Sum-rule bounds on the frontier π polarizability of 4-hydroxybenzaldehyde

4-Hydroxybenzaldehyde, C₇H₆O₂, has the SMILES O=Cc1ccc(O)cc1, whose order numbers its heavy atoms. It is held planar, with these (y, z) in Å: O1 (0.53, 3.41), C2 (−0.37, 2.59), C3 (−0.19, 1.13), C4 (−1.30, 0.27), C5 (−1.14, −1.11), C6 (0.15, −1.65), O7 (0.26, −3.00), C8 (1.27, −0.80), C9 (1.10, 0.57), H on O7 (1.20, −3.25). The other hydrogens lie on the outer bisectors, with C–H = 1.09 Å. Ĥ is the Coulomb Hamiltonian of 8 of its 10 valence π electrons (56 electrons in all are frozen) in 8 orbitals: π₂² π₃² π₄² π₅² of Hartree–Fock (RHF) in 6-31G, and the 4 virtual π combinations closest to the STO-3G space. Its rounded integrals define a finite-basis problem, not the continuum one. Energies are in Eh, with totals counted from E(RHF) = −418.118 Eh. The Fock levels are π₂ −0.549 (34% on O1), π₃ −0.484 (23% on O1), π₄ −0.366 (30% on C8), π₅ −0.333 (30% on C3), π₆ 0.146 (23% on C2), π₇ 0.212 (28% on C9), π₈ 0.289 (33% on C2) and π₉ 0.450 (22% on C3). Percentages are uncertified weights of orbitals on atoms and, below, of vectors in excitations i → a of the RHF determinant (only the largest are listed).

ψ is the lowest of 1764 ¹A′ states (in Cs). An excited state n, at ω above it, has strength s = |⟨n|Z|ψ⟩|², where Z sums the electrons' coordinates. Bound α_zz = 2Σs/ω, and likewise α_yy, in atomic units, from the sums m_k = Σsωᵏ, which are expectation values in ψ, and a sharp floor under ω. Bounds are rounded outwards. Widths are taken from the printed bounds; other table entries, intermediate steps and diagnostics use unrounded values.

Z takes ψ into 1763 excited ¹A′ states, as 54% π₅ → π₆ and 25% π₄ → π₇. The lowest (37% π₅ → π₇) has ω ≥ Δ = 0.234. Both ψ and Δ come from an untimed diagonalization, and are then verified. The sums are m₀ = 7.60060, m₁ = 2.91257, m₂ = 1.18846 and m₃ = 0.541129. Putting every ω at Δ gives Unsöld's α_zz ≤ 2m₀/Δ = 15.201/0.234 ≈ 65.0. The mean is a₁ = m₁/m₀ = 0.38320, so by convexity α_zz ≥ 15.201/0.38320 ≈ 39.6. With the variance b₁² = m₂/m₀ − a₁² ≈ 0.00952, the worst case is a 2×2 matrix with elements a₁, b₁ and a* that has one level at Δ. That needs a* = 0.234 + 0.00952/(0.38320 − 0.234) ≈ 0.2978, so α_zz ≤ 15.201/(0.38320 − 0.00952/0.2978) ≈ 43.3. From m₃ the true element is a₂ ≈ 0.8013, and 15.201/(0.38320 − 0.00952/0.8013) ≈ 40.93 is a lower bound again. In general the sums through m_2k fix k Lanczos steps, and α_zz = 2m₀/(a₁ − b₁²/(a₂ − b₂²/…)). As the derivatives of 1/ω alternate in sign, this is too low when cut off after a_k (Gauss), and too high when closed by the a* that puts a pole at Δ (Radau):
k | a_k | b_k | a* | α_zz ≥ | ≤ | width/middle
1 | 0.3832 | 0.09757 | 0.2978 | 39.6 | 43.3 | 8.9%
2 | 0.8013 | 0.3532 | 0.4818 | 40.93 | 41.58 | 1.6%
3 | 0.9152 | 0.4359 | 0.6724 | 41.20 | 41.38 | 0.44%
4 | 1.533 | 0.6518 | 0.7277 | 41.261 | 41.307 | 0.11%
5 | 1.839 | 0.7785 | 0.7796 | 41.273 | 41.286 | 0.031%
6 | 2.064 | 0.9368 | 0.9174 | 41.2761 | 41.2800 | 0.0094%

The 6 steps take 17 ms. At k = 2, Gauss puts the rounded strengths 7.244 at 0.362 and 0.357 at 0.823, and Radau 0.940 at 0.234, 6.543 at 0.393 and 0.118 at 1.039. The uncertified spectrum's main lines are 2.93 at 0.313 (75% π₅ → π₆), 0.977 at 0.404 (36% π₄ → π₇) and 2.02 at 0.409 (31% π₄ → π₇). Radau's pole at Δ gives 19% of its bound, but the real level only 0.13% of α_zz. The upper side has 47% of the unrounded slack. The oscillator strengths sum to 2m₁ = 5.83, against 8 active electrons.

Y takes ψ into 1763 excited ¹A′ states, as 33% π₅ → π₇, 22% π₄ → π₆ and 13% π₄ → π₈. The lowest (37% π₅ → π₇) has ω ≥ Δ = 0.234. Here m₀ = 5.102, so α_yy ≤ 10.20/0.234 < 43.7, and then:
k | a_k | b_k | a* | α_yy ≥ | ≤ | width/middle
1 | 0.4537 | 0.1009 | 0.2803 | 22.4 | 24.5 | 9.0%
2 | 0.7501 | 0.2715 | 0.3909 | 23.18 | 23.43 | 1.1%
3 | 0.9374 | 0.3723 | 0.4876 | 23.267 | 23.311 | 0.19%

By each table's last row, the difference α_zz − α_yy lies in [17.9651, 18.0130], and its sign is settled at k = 1. At a frequency ν < 0.234, 2/ω becomes 1/(ω − ν) + 1/(ω + ν). At k = 6, the ν² coefficient of α_zz lies in [329.71, 330.63], and α_zz(ν) in:
ν | k = 1 | k = 2 | k = 6
0.07 | [41.0, 45.8] | [42.50, 43.46] | [42.9631, 42.9731]
0.14 | [45.7, 56.8] | [48.0, 51.0] | [49.067, 49.141]
0.21 | [56.6, 130.6] | [61.3, 88.2] | [65.1, 67.2]